Two electrons on a 3-sphere, between two solvable couplings

Two electrons on the surface of a 3-sphere in ℝ⁴ have H = −½(∇₁² + ∇₂²) + V, with V = 13/r along the chord r, for unit radius. For a radius of 13 bohr the energy is E/169 hartree. E is the lowest level of symmetry ³Dᵉ, whose states are functions of r times x₁y₁ − x₂y₂.

Bounds are rounded outwards (lower ones down, upper ones up), and λ's fraction of the way between the solvable couplings is rounded down. Relative errors come from the printed numbers.

Write the state as f(r) times the free state with orbital momenta 0 and 2. On f, H = 4 + K + V, and means ⟨…⟩ have the weight r⁴(4 − r²)^(3/2) on [0, 2]. Here Krᵏ = ¼k(k + 8) rᵏ − k(k + 3) rᵏ⁻². With V = λ/r and ε = E − 4, f = Σcₖrᵏ needs k(k + 3)cₖ = λcₖ₋₁ + [¼(k − 2)(k + 6) − ε]cₖ₋₂, with c₀ = 1.

To end at degree 3 the series needs ε = 33/4, and then c₁ = (1/4)λ, c₂ = −33/40 + (1/40)λ², c₃ = −(31/240)λ + (1/720)λ³ and c₄ = 429/4480 − (101/13440)λ² + (1/20160)λ⁴. The largest zero of c₄, λ² = 303/4 + √(60921/16), λ ≈ 11.72414, gives the nodeless ground state f ≈ 1 + 2.931r + 2.611r² + 0.7239r³.

To end at degree 4 the series needs ε = 12, and then c₁ = (1/4)λ, c₂ = −6/5 + (1/40)λ², c₃ = −(97/480)λ + (1/720)λ³, c₄ = 3/10 − (181/13440)λ² + (1/20160)λ⁴ and c₅ = (677/25600)λ − (251/537600)λ³ + (1/806400)λ⁵. The largest zero of c₅, λ² = 753/4 + √(225801/16), λ ≈ 17.52274, gives likewise f ≈ 1 + 4.381r + 6.476r² + 3.932r³ + 0.8414r⁴.

ε(λ) is concave, being a minimum of linear functions, and λ = 13 lies at least 0.22002 of the way from 11.72414 to 17.52274, so ε ≥ 33/4 + 0.22002 × 15/4 ≥ 9.075. The two exact states, used as trial states, give the tangents 33/4 + 1.27586 × 0.658852 ≤ 9.0907 and 12 − 4.52274 × 0.636220 ≤ 9.1226, whose slopes are their means of 1/r.

At λ = 13 itself, take ε = 9.01, the best from a scan, and stop at degree 4, working with exact coefficients and rounding only for display:
f ≈ 1 + 3.25r + 3.324r² + 1.1801r³ + 0.071864r⁴
(K + V − 9.01)f ≈ 0.03735r³ + 0.2149r⁴.
Both are positive, so Barta gives ε ≥ 9.01.
With 9.34 and degree 3:
f ≈ 1 + 3.25r + 3.291r² + 1.0967r³
(K + V − 9.34)f ≈ −0.02591r² − 1.195r³.
Their signs differ everywhere, so the mean energy is lower and ε ≤ 9.34.

⟨Krᵏ⟩ = 0 and ⟨r⟩ = μ = (4096/945)/π ≈ 1.379680 give ⟨r²⟩ = 2, ⟨r³⟩ = (24/11)μ, ⟨r⁴⟩ = 14/3, ⟨r⁵⟩ = (768/143)μ, ⟨r⁶⟩ = 12, ⟨r⁷⟩ = (2048/143)μ and ⟨r⁸⟩ = 33. So Barta's unrounded f has ⟨f²⟩ ≈ 292.12, mean 9.01 + 0.0768490 and variance 0.0004531. The series ends at degree 4 with one change of sign at λ ≈ 8.334, where the second level is therefore at least 12, and it rises with λ, so Temple subtracts 0.0004531/(12 − 9.0868490).

Against the estimate ε ≈ 9.08677968 from 14 powers:
method | ε | relative error
chord | ≥ 9.075 | 0.13%
series of degree 4 | ≥ 9.01 | 0.84%
Temple | ≥ 9.086693 | 0.00095%
better tangent | ≤ 9.0907 | 0.043%
series of degree 3 | ≤ 9.34 | 2.8%
mean of Barta's f | ≤ 9.086849 | 0.00076%
Hence 13.086693 ≤ E ≤ 13.086849.